Is there a gap in a qubit chain with the move 0011 ↔ 0101 ↔ 0110?

Each site of an infinite chain has the states |0⟩, |1⟩, and H = Σhᵢ, where hᵢ acts on 4 consecutive sites as 3P₁ + P₂, with orthogonal projectors on
P₁: |0011⟩ − |0101⟩ + |0110⟩
P₂: the span of |1010⟩, |1011⟩, |1100⟩
Bound Δ, the infimum of the positive spectrum over all finite defects and domain walls between zero-energy states.

All bounds are rounded outwards (lower ones down, upper ones up). The percentage width comes from the printed bounds, as does the percentage after “at least”, which is rounded down.

The moves conserve the count N(1). Up to period 3, the repeating patterns on which no term acts are 0, 1 and 001.

Upper bounds. H maps a finite defect in such patterns only to other shapes and positions of it, and any positive level among these is at least Δ. A search of hundreds of defects for low levels gave these examples:
- …111 011100 111…, …111 0111010 111… and …111 01110110 111… form a closed class, which stays in place. On it H = [[3,−1,1], [−1,4,−1], [1,−1,4]]. Here the lowest level is 4 − √3 ≤ 2.268.
- …111 00 111…, …111 010 111… and …111 0110 111… form a closed class, which stays in place. On it H = [[2,−1,1], [−1,3,−1], [1,−1,3]]. Here the lowest level is 3 − √3 ≤ 1.268.
- …111 000… cannot move. On it H = 1.
- …000 111110 111… reaches more than 1000 shapes. Keeping 3, 10, 40, 200, 1000 of them, always adding the narrowest neighbour (widths up to 7, 8, 8, 9, 12), and minimizing ⟨H²⟩/⟨H⟩, which ignores zero modes, gives Δ ≤ 1.36, 1.31, 0.30000, 0.299667, 0.299665.

On 5 sites, h₁+h₂ splits the strings on which it acts into connected classes:
00011 00101 00110 01010 01100: [[1,−1,1,0,0], [−1,1,−1,0,0], [1,−1,2,−1,1], [0,0,−1,2,−1], [0,0,1,−1,2]], characteristic polynomial x(x − 1)(x³ − 7x² + 12x − 2), eigenvalues 0, 0.186, 1, 2.47, 4.34
00111 01011 01101: [[1,−1,1], [−1,2,−1], [1,−1,1]], characteristic polynomial x(x² − 4x + 2), eigenvalues 0, 2 − √2, 2 + √2
10011 10101 10110: [[1,−1,1], [−1,2,−1], [1,−1,2]], characteristic polynomial (x − 1)(x² − 4x + 1), eigenvalues 2 − √3, 1, 2 + √3
10100 (and 6 more with this spectrum): 1

On 7 sites, h₁+h₂+h₃+h₄ has these lowest classes:
the 9 strings connected to 0000011: characteristic polynomial x(x − 1)³(x − 3)(x⁴ − 12x³ + 46x² − 58x + 10), eigenvalues 0, 0.204, 1 (×3), 2.15, 3, …
the 19 strings connected to 0000111: eigenvalues 0, 0.127, 0.232, 0.310, 0.461, …
the 12 strings connected to 0001111: characteristic polynomial (x − 1)(x¹¹ − 26x¹⁰ + 284x⁹ − 1702x⁸ + 6137x⁷ − 13770x⁶ + 19317x⁵ − 16730x⁴ + 8705x³ − 2604x² + 409x − 26), eigenvalues 0.227, 0.289, 0.300, 0.561, …
0011111 0101111 0110111: [[1,−1,1], [−1,2,−1], [1,−1,2]], characteristic polynomial (x − 1)(x² − 4x + 1), eigenvalues 2 − √3, 1, 2 + √3
1000011 1000101 1000110 1001010 1001100 1010100 1011000: [[1,−1,1,0,0,0,0], [−1,1,−1,0,0,0,0], [1,−1,2,−1,1,0,0], [0,0,−1,2,−1,0,0], [0,0,1,−1,3,−1,1], [0,0,0,0,−1,3,−1], [0,0,0,0,1,−1,3]], characteristic polynomial x(x − 2)(x⁵ − 13x⁴ + 59x³ − 111x² + 78x − 12), eigenvalues 0, 0.210, 1.14, 2, 2.42, …
the 9 strings connected to 1000111: characteristic polynomial (x − 2)(x⁸ − 20x⁷ + 158x⁶ − 632x⁵ + 1366x⁴ − 1586x³ + 943x² − 258x + 24), eigenvalues 0.184, 0.456, 0.721, 1.37, …

Lower bounds. Let εₘ be the least nonzero level of m consecutive terms with open ends. Terms more than 3 apart commute, so their products are ≥ 0, and ‖h‖ ≤ 3. Squaring the block and adding its translates, as Knabe did, then gives Δ ≥ (mεₘ − 3² × 3)/(m − 3), which no length below makes positive. More flexibly, a semidefinite program makes Σᵢⱼhᵢhⱼ/(m − |i − j|) − γΣhᵢ/m + Y⊗1 − 1⊗Y ≥ 0 on the block, where Y acts on the excited states of m − 1 terms, within each class of strings that they connect. Over all translates Y cancels and only distant products are missing, so H² ≥ γH and Δ ≥ γ.
m | largest matrix | εₘ ≥ | in the class of | unknowns in Y | γ | seconds
4 | 19 | 0.1274 | 0000111 | 109 | 0.177 | 0.2
5 | 33 | 0.1279 | 00000111 | 420 | 0.2952 | 0.5
6 | 65 | 0.1279 | 000000111 | 1612 | 0.29935 | 2
7 | 120 | 0.1280 | 0000000111 | 6163 | 0.299629 | 44
8 | 228 | 0.1280 | 00000000111 | – | not run | 0.2

What mattered at m = 6. Each version of that inequality is limited by a worst block state (uncertified), whose products at distance 0, 1, … add up to about the best γ, in units of its energy. With Y = 0 it has ≈0, 1, 45, 23, 19, 12% of its energy on successive terms, whereas Y forces equal shares.
version | % of its energy in the leading parts of h | products by distance | γ
Y = 0 | P₁: 66, P₂: 34 | 2.321, −0.610, −1.157, −1.034, 0.091, 0.004 | none
no products beyond distance 3 | P₂: 69, P₁: 31 | 1.630, −1.065, −0.417, 0.133 | 0.279
full | P₂: 73, P₁: 27 | 1.547, −1.009, −0.329, 0.087, 0.002, 0.001 | 0.29935

So 0.299629 ≤ Δ ≤ 0.299665, a width of 0.012% of the upper bound. The level ε₈ ≤ 0.1281, with ≈0, ≈0, ≈0, <1, 2, 23, 65, 10% of its energy on successive terms, lies at least 57% below Δ: the ends put it inside the bulk gap.